Ising ring of five spins with a uniform cavity mode

With Pauli matrices X, Y, Z, and no cut-off on the quanta, whose energy is the unit,
H = h + a†a + gV(a + a†), g = 0.5,
h = 0.5(X₁ + X₂ + X₃ + X₄ + X₅) + Z₁Z₂ + Z₁Z₅ + Z₂Z₃ + Z₃Z₄ + Z₄Z₅,
V = Z₁ + Z₂ + Z₃ + Z₄ + Z₅.
Enclose the lowest energy E.

Bounds are rounded outwards (lower ones down, upper ones up). Gaps come from the printed numbers.

h has the lowest level −4.310. With |A|² = A†A, dropping |a + gV|² leaves h − 0.25V² ≥ −4.732, where
V² = 5 + 2(Z₁Z₂ + Z₁Z₃ + Z₁Z₄ + Z₁Z₅ + Z₂Z₃ + Z₂Z₄ + Z₂Z₅ + Z₃Z₄ + Z₃Z₅ + Z₄Z₅).
The bound ignores the commutators
C = [h, V] = −i(Y₁ + Y₂ + Y₃ + Y₄ + Y₅),
D = [V, C] = −2(X₁ + X₂ + X₃ + X₄ + X₅),
C†C = 5 + 2(Y₁Y₂ + Y₁Y₃ + Y₁Y₄ + Y₁Y₅ + Y₂Y₃ + Y₂Y₄ + Y₂Y₅ + Y₃Y₄ + Y₃Y₅ + Y₄Y₅).

Eigenstates have ⟨[H, Va]⟩ = ⟨(C − V)a − gV²⟩ = 0. Adding cg times this and its adjoint turns the square into |a + g(1 − c)V − gcC|², and leaves h − g²[(1 + c²)V² − c(1 − c)D + c²C†C]. Its lowest level, a lower bound on E for any c, is at least −4.587 at c = 0.1, −4.547 at 0.15, −4.527 at 0.2, −4.529 at 0.25 and −4.553 at 0.3 (near the best of eleven values tried, 10 ms in all). For c = 0.2 the operator is
h − 0.26V² + 0.04D − 0.01C†C = −1.35 + 0.42(X₁ + X₂ + X₃ + X₄ + X₅) − 0.02(Y₁Y₂ + Y₁Y₃ + Y₁Y₄ + Y₁Y₅ + Y₂Y₃ + Y₂Y₄ + Y₂Y₅ + Y₃Y₄ + Y₃Y₅ + Y₄Y₅) + 0.48(Z₁Z₂ + Z₁Z₅ + Z₂Z₃ + Z₃Z₄ + Z₄Z₅) − 0.52(Z₁Z₃ + Z₁Z₄ + Z₂Z₄ + Z₂Z₅ + Z₃Z₅).

The adiabatic bound works with the coordinate q = (a + a†)/2 instead. The zero-point energy of an oscillator of frequency κ gives a†a ≥ (1 − κ²)q² − (1 − κ)/2, and what is left can be minimized at each q. The lowest level of h + qV is concave in q, so it lies above its chords, and its slope is at most 5 in size. At q = 0, ±0.4, …, ±3.2 it is at least −4.31, −4.412, −4.689, −5.114, −5.726, −6.661, −8.012, −9.67, −11.485. With κ = 0.5 the worst piece is −4.31 − 0.255q + 0.75q² − 0.25, at q ≈ 0.170, so E ≥ −4.582. A finer and wider grid gives −4.562 at κ = 0.5, and a coherent state at q = 0 gives E ≤ −4.309.

Ritz gives −4.418 with 1 quantum, −4.4351 with 2, −4.43960 with 4 and −4.4398945 with 8. From below, E ≥ x if every 32×32 pivot Fₙ = h + n − x − (n + 1)g²VFₙ₊₁⁻¹V is positive, where a completed square shows Fₙ ≥ n/2 for large n. With that and Ritz at 33 quanta, E is in [−4.4398968, −4.4398967] (70 ms). Relative to the shift from h's level (≈ 0.130) the gaps are 225% (square), 67% (commutator) and 94% (adiabatic).

uncertified means | h | V² | D | C†C
lowest level at c = 0 | −4.16 | 2.28 | 7.52 | 6.38
at c = 0.2 | −4.25 | 1.89 | 7.10 | 6.98
Ritz state, with ⟨a†a⟩ ≈ 0.074 | −4.19 | 1.64 | 6.41 | 8.41

As g varies, with the lower bounds on the left:
g | square | commutator (c) | adiabatic (κ) | E | coherent state
0.125 | −4.332 | −4.322 (0.2) | −4.325 (0.97) | [−4.317, −4.316] | −4.309
0.25 | −4.400 | −4.359 (0.2) | −4.361 (0.9) | [−4.339, −4.338] | −4.309
0.375 | −4.523 | −4.423 (0.2) | −4.436 (0.75) | [−4.378, −4.377] | −4.309
0.5 | −4.732 | −4.527 (0.2) | −4.562 (0.5) | [−4.440, −4.439] | −4.309
0.75 | −9.318 | −9.300 (0.03) | −9.736 (0) | [−9.243, −9.242] | −9.233
1 | −20.105 | −20.100 (0.01) | −20.579 (0) | [−20.080, −20.079] | −20.078